Lowest level of a crossing of two quantum wells with 200 meV barriers

In this cross-section the outer rectangles reach to infinity. The inner column is 4 nm wide, and the inner row is 5 nm high.

 1  [2]  3
[4] [5] [6]
 7  [8]  9

Brackets mark the well material, with V = 0 and effective mass m = 0.1. Elsewhere V = 200 meV and m = 0.1. Bound the lowest level E of −∇·c∇ + V in the plane, where c = (38.1/m) meV·nm², and its binding energy below the continuum of the quantum wells. Where is the coarse lower bound's slack?

Bounds, including those on the binding energy, are rounded outwards (lower ones down, upper ones up). Gaps and binding energies come from the printed bounds.

In meV and nm, c = 381.0 throughout. Motion along any one column or row costs at least that line's one-dimensional lowest level ε.

line | well widths | ε ≥
column 1, 4, 7 | 5 nm | 59.9
column 2, 5, 8 | unbounded | 0
column 3, 6, 9 | 5 nm | 59.9
row 1, 2, 3 | 4 nm | 77.2
row 4, 5, 6 | unbounded | 0
row 7, 8, 9 | 4 nm | 77.2

The outermost lines put the continuum's edge between 59.931 and 59.932. With ε as the potential along the other axis, and c throughout, the adiabatic bound is E ≥ 38.6 by columns and 38.1 by rows. Hard walls around a 5 nm strip give E ≤ 381.0×π²/25 ≤ 150.5, too high to show binding.

Hersch's method gives each shared border its own number p, and adds p∫ψ² over that border to the energy on one side and −p∫ψ² on the other, which changes nothing in total. Each rectangle then separates into intervals with these Robin coefficients at their ends (c∂ψ/∂n + pψ = 0), and E is at least the lowest rectangle's level. The table gives each interval's two coefficients and its ground state, with rounded constants and coordinates measured within the rectangle, and adds up the exact levels, each rounded down.

rectangle | x ends: ground state | y ends: ground state | level ≥
1 | (open, −150): exp(0.394x) | (−190, open): exp(−0.499y) | 200 − 59.1 − 94.8 = 46.1
2 | (150, 150): cos(0.393x − 0.79) | (−70, open): exp(−0.184y) | 58.8 − 12.9 = 45.9
3 | (−150, open): exp(−0.394x) | (−190, open): exp(−0.499y) | 200 − 59.1 − 94.8 = 46.1
4 | (open, −50): exp(0.131x) | (190, 190): cos(0.372y − 0.93) | −6.6 + 52.7 = 46.1
5 | (50, 50): cos(0.245x − 0.49) | (70, 70): cos(0.252y − 0.63) | 22.9 + 24.1 = 47.0
6 | (−50, open): exp(−0.131x) | (190, 190): cos(0.372y − 0.93) | −6.6 + 52.7 = 46.1
7 | (open, −150): exp(0.394x) | (open, −190): exp(0.499y) | 200 − 59.1 − 94.8 = 46.1
8 | (150, 150): cos(0.393x − 0.79) | (open, −70): exp(0.184y) | 58.8 − 12.9 = 45.9
9 | (−150, open): exp(−0.394x) | (open, −190): exp(0.499y) | 200 − 59.1 − 94.8 = 46.1

Hence E ≥ 45.9, set by rectangles 2 and 8. Subdividing tightens this. Each row below uses the optimal p on its grid for the lower bound, and Rayleigh–Ritz with piecewise biquadratic functions for the upper one. Those end in exponential tails.

parts per inner side | per open side | numbers p | lower | upper | gap/binding | time
1 | 1 | 12 | 46.39 | 52.33 | 52% | 7 ms
2 | 2 | 60 | 48.12 | 48.92 | 7.0% | 10 ms
4 | 4 | 264 | 48.42 | 48.59 | 1.5% | 30 ms
8 | 8 | 1104 | 48.530 | 48.574 | 0.39% | 0.1 s
16 | 17 | 4900 | 48.561 | 48.573 | 0.11% | 0.7 s

It binds by 11.358 to 11.371 meV (the table divides by the first), where the adiabatic bound allows 21.4 and the certificate 14.1.

With undivided rectangles, the best p makes all 9 levels equal, and their Lagrange multipliers act as probabilities. On the best trial state the 9 inequalities have a total slack of 48.573 − 46.39 ≈ 2.2. The shares, uncertified, are:

rectangle | multiplier | trial probability | slack
5 | 26.4% | 31.3% | 5.3%
4, 6 (each) | 21.8% | 20.8% | 8.7%
2, 8 (each) | 10.8% | 9.1% | 9.4%
1, 3, 7, 9 (each) | 2.1% | 2.3% | 14.6%
sum as rounded | 100.0% | 100.3% | 99.9%